Young-diagram inequalities for an SU(3) strip with two sites and two triangles per cell

For each n ∈ ℤ, the sites aₙ and bₙ have three states (colours), P swaps two sites, and

H = Σₙ [P(aₙ, bₙ) + P(aₙ, aₙ₊₁) + P(aₙ, bₙ₊₁) + P(bₙ, aₙ₊₁)].

Bound the ground-state energy per cell, e, in exact rationals.

Bounds and percentage ranges are rounded outwards (lower ends down, upper ends up), but values after ≈ are rounded to the nearest. The gap and percentages come from the printed bounds.

Averaged over n, let x = ⟨P(aₙ, bₙ)⟩, y = ⟨P(aₙ, aₙ₊₁)⟩ and z = ⟨P(aₙ, bₙ₊₁) + P(bₙ, aₙ₊₁)⟩/2, so that e = x + y + 2z. A block here is two groups of sites, with one coupling inside each and one between them. The sum P(A) of all swaps in a group equals Σ(column − row) over the boxes of its Young diagram, which has at most three rows and is written by row lengths. The swaps across are P(A; B) = P(A ∪ B) − P(A) − P(B), and α⊗β → γ gives the diagrams of A, B and A ∪ B. A block's lowest level, averaged over its images under the lattice's symmetries, is a linear inequality on the means, and a linear program combines these.

Single bonds give x ≥ −1, y ≥ −1 and z ≥ −1, so e ≥ −1 − 1 − 2 = −4. Such blocks of three gain nothing in x, y and z alone.

Blocks of four sites:
- P(a₁, a₂; b₁, b₂) is least for [11]⊗[2] → [211], at −2 + 1 − 1 = −2, tied with [2]⊗[11] → [211] and [2]⊗[2] → [22], so x + z ≥ −1 (the last optimum had −2).
- P(a₁, a₃; a₂, b₂) is least for [11]⊗[2] → [211], at −2 + 1 − 1 = −2, tied with [2]⊗[11] → [211] and [2]⊗[2] → [22], so y + z ≥ −1 (was −2).
Then e = (x + z) + (y + z) ≥ −1 − 1 = −2. An optimal point is x = −2/3, y = −2/3, z = −1/3. Such blocks of five or six gain nothing in x, y and z alone.

Bring in the uncoupled p = ⟨P(aₙ, aₙ₊₂)⟩, which must cancel in the end:
- P(a₁, b₁, b₂, a₃, b₃; a₂) is least for [32]⊗[1] → [321], at 0 − 2 = −2, tied with [41]⊗[1] → [411], so x + 2y + 2z ≥ −2 (was −8/3).
- P(a₁, a₂, b₂, a₃) is least in [211], at −1 − 2 + 1 = −2, so x + 2y + 2z + p ≥ −2.
- 2P(a₁, a₃; b₂) − P(a₁, a₃) is least for [11]⊗[1] → [111], at 2(−3 + 1) − (−1) = −3, tied with [2]⊗[1] → [21], so 4z − p ≥ −3.
Then e = (3/8)(x + 2y + 2z) + (1/8)(x + 2y + 2z + p) + (1/2)(x + z) + (1/8)(4z − p) ≥ −3/4 − 1/4 − 1/2 − 3/8 = −15/8 = −1.875. An optimal point is x = −1/4, y = −1/8, z = −3/4, p = 0.

Bring in the uncoupled q = ⟨P(bₙ, bₙ₊₁)⟩, r = ⟨P(aₙ, bₙ₊₂) + P(bₙ, aₙ₊₂)⟩/2 and t = ⟨P(bₙ, bₙ₊₂)⟩, which must cancel in the end:
- 4P(a₁, b₁, b₂, a₃, b₃; a₂) + P(a₁, b₁, b₂, a₃, b₃) is least for [221]⊗[1] → [222], at 4(−3 + 2) + (−2) = −6, tied with [32]⊗[1] → [321], so 6x + 8y + 10z + p + 2q + 2r + t ≥ −6.
- 3P(b₁, b₂, b₃; a₂) − P(b₁, b₂, b₃) is least for [21]⊗[1] → [211], at 3(−2 − 0) − 0 = −6, tied with [3]⊗[1] → [31], so 3x + 6z − 2q − t ≥ −6.
- −2P(a₁, b₁; a₃) + P(a₁, b₁) is least for [11]⊗[1] → [21], at −2(0 + 1) + (−1) = −3, tied with [2]⊗[1] → [3], so x − 2p − 2r ≥ −3.
- −2P(a₃, b₃; b₁) + P(a₃, b₃) is least for [11]⊗[1] → [21], at −2(0 + 1) + (−1) = −3, tied with [2]⊗[1] → [3], so x − 2r − 2t ≥ −3.
- −2P(b₂, a₃; b₁) + P(b₂, a₃) is least for [11]⊗[1] → [21], at −2(0 + 1) + (−1) = −3, tied with [2]⊗[1] → [3], so z − 2q − 2r ≥ −3.
Then e = (1/8)(6x + 8y + 10z + p + 2q + 2r + t) + (1/44)(x + z) + (5/88)(3x + 6z − 2q − t) + (1/44)(x − 2p − 2r) + (3/88)(x − 2r − 2t) + (7/88)(4z − p) + (3/44)(z − 2q − 2r) ≥ −3/4 − 1/44 − 15/44 − 3/44 − 9/88 − 21/88 − 9/44 = −19/11 ≈ −1.7273. An optimal point is x = −4/11, y = −1/11, z = −7/11, p = 5/11, q = 7/22, r = 19/22, t = 5/11.

All two-group blocks of up to six among seven consecutive sites (ordered a₁, b₁, a₂, …), with 10 unknowns, stay at −19/11. The uncoupled p, q, r and t were picked with hindsight, by trying subsets of the means in this program's certificate.

From above, take products of antisymmetrized blocks. A swap is −1 inside one, and between blocks its mean is the chance of equal colours. Periods of 1, 2, 3 and 4 cells were searched.
- Single sites, repeated every two cells: give colour 1 to a₁, colour 2 to b₁, b₂ and colour 3 to a₂. Then x = 0, y = 0 and z = 0, so e ≤ 0.
- Pairs, repeated every two cells: antisymmetrize a₁a₂ in colours {1, 2}; give colour 3 to b₁, b₂. Then x = 0, y = (−1 + 1/2)/2 = −1/4 and z = 0, so e ≤ −1/4 = −0.25.
- Up to three sites, repeated every three cells: antisymmetrize a₁b₁a₂ in a singlet and b₂a₃b₃ in a singlet. Then x = (−2×1 + 1/3)/3 = −5/9, y = (−1 + 2×1/3)/3 = −1/9 and z = (−2×1 + 4×1/3)/6 = −1/9, so e ≤ −8/9 ≈ −0.8889.

Numerically, weighted clusters of 9 sites certify e ≥ −1.469 (1 s), and a matrix-product state of bond dimension 32 certifies e ≤ −1.296 (2 s). The gap between the rational bounds −19/11 and −8/9 is 0.838, about 32% of the best upper bound's depth below the infinite-temperature energy of 4/3. By the numerical bounds, the rational lower bound's own error is 30 to 52% of that gap.

The matrix-product state has x = −0.462, y = −0.374, z = −0.230, p = 0.663, q = 0.904, r = 0.202 and t = 0.760 (uncertified). Its excess over −19/11, which includes its own error, is the sum of each inequality's slack times its multiplier:

inequality | slack | multiplier | product
6x + 8y + 10z + p + 2q + 2r + t ≥ −6 | 1.571 | 1/8 | 0.196
x + z ≥ −1 | 0.308 | 1/44 | 0.007
3x + 6z − 2q − t ≥ −6 | 0.666 | 5/88 | 0.038
x − 2p − 2r ≥ −3 | 0.808 | 1/44 | 0.018
x − 2r − 2t ≥ −3 | 0.614 | 3/88 | 0.021
4z − p ≥ −3 | 1.417 | 7/88 | 0.113
z − 2q − 2r ≥ −3 | 0.558 | 3/44 | 0.038

These products, from the rounded means, add up to 0.431.

With coupling J on the z bonds, e = x + y + 2Jz. Keep to coupled pairs. Other blocks then matter too:
- P(a₁, b₂, a₃; a₂) is least for [21]⊗[1] → [211], at −2 − 0 = −2, so x + 2y ≥ −2.

J | optimal x, y, z | e ≥
0 to 3/4 | −1, −1/2, 0 | −3/2
3/4 to 4 | 0, 0, −1 | −2J